Partition function of an Ising ferromagnet on a random cubic graph

Spins σ = ±1 on sites a to l have H = −ΣJσσ′ over 18 bonds.
J = 1: ak, be, bg, ci, dk, eg, ei, fj, hl, jl
J = 2: af, aj, df, hi
J = 3: bc, cd, gl, hk
Bound ln Z at kT = 5.

Bounds are rounded outwards (lower ones down, upper ones up), and the gaps between them come from the printed numbers.

As a trial state, keep only the tree af, aj, bc, be, bg, cd, df, dk, gl, hi, hk. Correlations multiply along it, with t₁ = tanh(1/5) = 0.1974, t₂ = tanh(2/5) = 0.3799 and t₃ = tanh(3/5) = 0.5370, so the other bonds' J⟨σσ⟩ are: ak via fd, t₁t₂²; ci via dkh, t₁t₂t₃²; eg via b, t₁²; ei via bcdkh, t₁²t₂t₃³; fj via a, t₂²; hl via kdcbg, t₁²t₃⁴; jl via afdcbg, t₁t₂³t₃³. Gibbs–Bogoliubov adds (t₁² + t₂² + t₁t₂² + t₁t₂t₃² + t₁²t₂t₃³ + t₁²t₃⁴ + t₁t₂³t₃³)/T to 12 ln 2 + 4 ln cosh(2/5) + 4 ln cosh(3/5) + 3 ln cosh(1/5), so ln Z ≥ 9.417. Retuning the tree's correlations gives 9.429, with af moving most, to 0.47.

If a random tree contains each bond with probability ρ, then H is the mean of tree models with couplings J/ρ, and convexity bounds ln Z from above. With the two trees
af, bc, cd, ci, dk, eg, ei, fj, gl, hk, jl
aj, ak, bc, be, bg, cd, df, gl, hi, hk, hl
equally likely, ln Z ≤ 12 ln 2 + 2 ln cosh(4/5) + 5 ln cosh(2/5) + 4 ln cosh(3/5) ≤ 9.970. Weighting all spanning trees by Π|J| makes ρ = |J| times the effective resistance: it runs from about 0.41 on fj to about 0.83 on gl. The unrounded values give 9.967.

Any n sites can hold Σρ ≤ n − 1, and within that limit the best ρ evens out |J|/ρ. Taking the densest part each time, and then contracting it, gives bc, cd, with Σ|J| = 6 for two tree bonds; then hk, with Σ|J| = 3 for one tree bond; then gl, with Σ|J| = 3 for one tree bond; then the rest, with Σ|J| = 18 for seven tree bonds. So ln Z ≤ 12 ln 2 + 4 ln cosh(3/5) + 7 ln cosh(18/35) ≤ 9.886, whatever the signs.

Splitting Z by the relative signs of some spins merges them into one, which feels the sum of their fields. Each line bounds one branch's ln Z with its own best ρ, after any constant ΣJσσ′/T among the merged spins.
a = d: field 3c + 4f + 2j + 2k; 11 ln 2 + ln cosh(4/5) + 5 ln cosh(3/5) + 4 ln cosh(11/20) ≤ 9.3429
a = −d: field −3c + 2j; 11 ln 2 + 4 ln cosh(3/5) + 5 ln cosh(11/25) + ln cosh(1/5) ≤ 8.7942
a = d = b: field 6c + e + 4f + g + 2j + 2k; 10 ln 2 + ln cosh(6/5) + ln cosh(4/5) + 3 ln cosh(3/5) + 4 ln cosh(11/20) ≤ 8.9031
a = d = −b: field −e + 4f − g + 2j + 2k; 10 ln 2 + ln cosh(4/5) + 3 ln cosh(3/5) + 4 ln cosh(1/2) + ln cosh(1/5) ≤ 8.2330
a = −d = b: field e + g + 2j; 10 ln 2 + 2 ln cosh(3/5) + 5 ln cosh(2/5) + 2 ln cosh(1/5) ≤ 7.7013
a = −d = −b: field −6c − e − g + 2j; 10 ln 2 + ln cosh(6/5) + 2 ln cosh(3/5) + 5 ln cosh(11/25) + ln cosh(1/5) ≤ 8.3545
The table sums Z over these branches and those of further splits, giving each its own retuned tree for the lower bound. The spins are picked greedily for the upper bound, in an untimed search. Gaps are relative to ln Z − 12 ln 2, which by enumeration is 1.251.
spins merged | ln Z ≥ | ln Z ≤ | gap | time
ad | 9.469 | 9.799 | 26% | 0.1 s
adb | 9.483 | 9.775 | 23% | 0.2 s
adbl | 9.515 | 9.743 | 18% | 0.3 s
adbli | 9.542 | 9.683 | 11% | 0.4 s
adblih | 9.557 | 9.615 | 4.6% | 0.6 s
adblihe | 9.564 | 9.585 | 1.7% | 0.9 s
adblihef | 9.569 | 9.570 | 0.080% | 0.2 s

Of two rings of 3 bonds, none is frustrated; of two rings of 4 bonds, none is frustrated. Enumeration gives the levels −30 (×2), −24 (×2), −22 (×8), −20 (×22), … and ln Z = 9.569. Bethe's choice ρ = 1 gives 9.509, which the bounds already show to be too low. At other temperatures, without branching, ln Z is bounded as follows.
T | tree ≥ | exact | reweighted ≤
20 | 8.38 | 8.40 | 8.43
10 | 8.59 | 8.63 | 8.73
5/2 | 13.08 | 13.32 | 13.89
5/4 | 24.70 | 24.71 | 24.84